Exactly solvable pieces for the SU(3) Heisenberg model on the kagome lattice

SU(3) spins, each with three colours, sit on the infinite kagome lattice (3.6.3.6). Its 2D cell has three sites (A1 to A3), and A2(0,1) is A2 shifted by (0,1) cells. Each cell's six bonds are equivalent, with J = 1: A1–A2, A1–A2(0,1), A1–A3, A1–A3(−1,1), A2–A3, A2–A3(−1,0).
H = Σ J Pᵢⱼ counts each bond once, and Pᵢⱼ swaps two sites' colours. Bound the ground-state energy per site, e.

Decimal bounds are rounded outwards (lower ones down, upper ones up). Gaps and percentages come from the printed numbers.

Let p be the mean of ⟨P⟩ over the bonds. There are 2 bonds per site, so e = 2p. An operator inequality on a small piece, averaged over its symmetry copies, constrains p in any state. Minimizing e under such constraints gives a lower bound. A piece's sites are numbered as listed. The sum C of all swaps within a set equals Σ (column − row) over the boxes of its Young diagram, which has at most three rows, and subsets' diagrams combine by the Littlewood–Richardson rule. Diagrams are given by row lengths, in the order of the C terms.

Single bonds allow −1 ≤ p ≤ 1, so e ≥ −2, with the optimum p = −1.

Stars.
(a) On the four-arm star {A1, A2, A3, A2(0,1), A3(−1,1)}, P₁₂+P₁₃+P₁₄+P₁₅ = C(1…5) − C(2…5) has minimum −2, at [2,2,1] [2,2] (C = −2, 0) and [3,1,1] [3,1] (C = 0, 2), and next −1, at [4,1] [4] (C = 5, 6). Its four bonds give 4p ≥ −2, which the last optimum's −4 violates.
By (a), e = (1/2)(4p) ≥ −1, now at p = −1/2.

Simplices gain nothing, as p = −1/2 still satisfies the one inequality kept for these pieces: 3p ≥ −3, from equal weights on the triangle {A1, A2, A3}.

Pieces with weighted inner bonds gain nothing, as p = −1/2 still satisfies both inequalities kept for these pieces: −3p ≥ −3, from weights 1 (2–3) and −2 (1–2, 1–3) on the triangle {A1, A2, A3}; and 3p ≥ −3, from weights 2 (1–2, 1–3) and −1 (2–3) on the triangle {A1, A2, A3}.

Trial states give upper bounds.
A group of n sites, antisymmetrized in n colours, has P = −1 inside. Between groups of n and m sites with s colours in common, ⟨P⟩ = s/(nm).
Colour {A1} with 1 and {A2, A3} with 2,3, and repeat in every cell. Then p = (−1 + 4 × 0 + 1/2)/6 = −1/12, so e ≤ −1/6 < −0.1666.
Colour {A1, A2, A3} with 1,2,3, and repeat in every cell. Then p = (3 × (−1) + 3 × 1/3)/6 = −1/3, so e ≤ −2/3 < −0.6666.
Random colours have e = 2/3, and the second state gains 4/3 on that.

Each row keeps the pieces above it, except in the last column. Gaps run from the exact fractions above to the −2/3 of the second state, relative to that gain.
pieces added | inequalities kept for these pieces (the strongest for each left side) | e ≥ | gap | e ≥ from these and single bonds
single bonds | 2 | −2.0000 | 100% | −2.0000
stars | 1 | −1.0000 | 25% | −1.0000
simplices | 1 | −1.0000 | 25% | −2.0000
pieces with weighted inner bonds | 2 | −1.0000 | 25% | −2.0000

So −1.0000 ≤ e ≤ −0.6666.

With unweighted pieces alone, the bound depends on the number of colours as follows:
colours | inequalities that decide | e ≥
2 | 3p ≥ 0 (triangle) | 0
3 | 4p ≥ −2 (four-arm star) | −1
4 | 4p ≥ −3 (four-arm star) | −3/2
5, 6 or 8 | p ≥ −1 (bond) | −2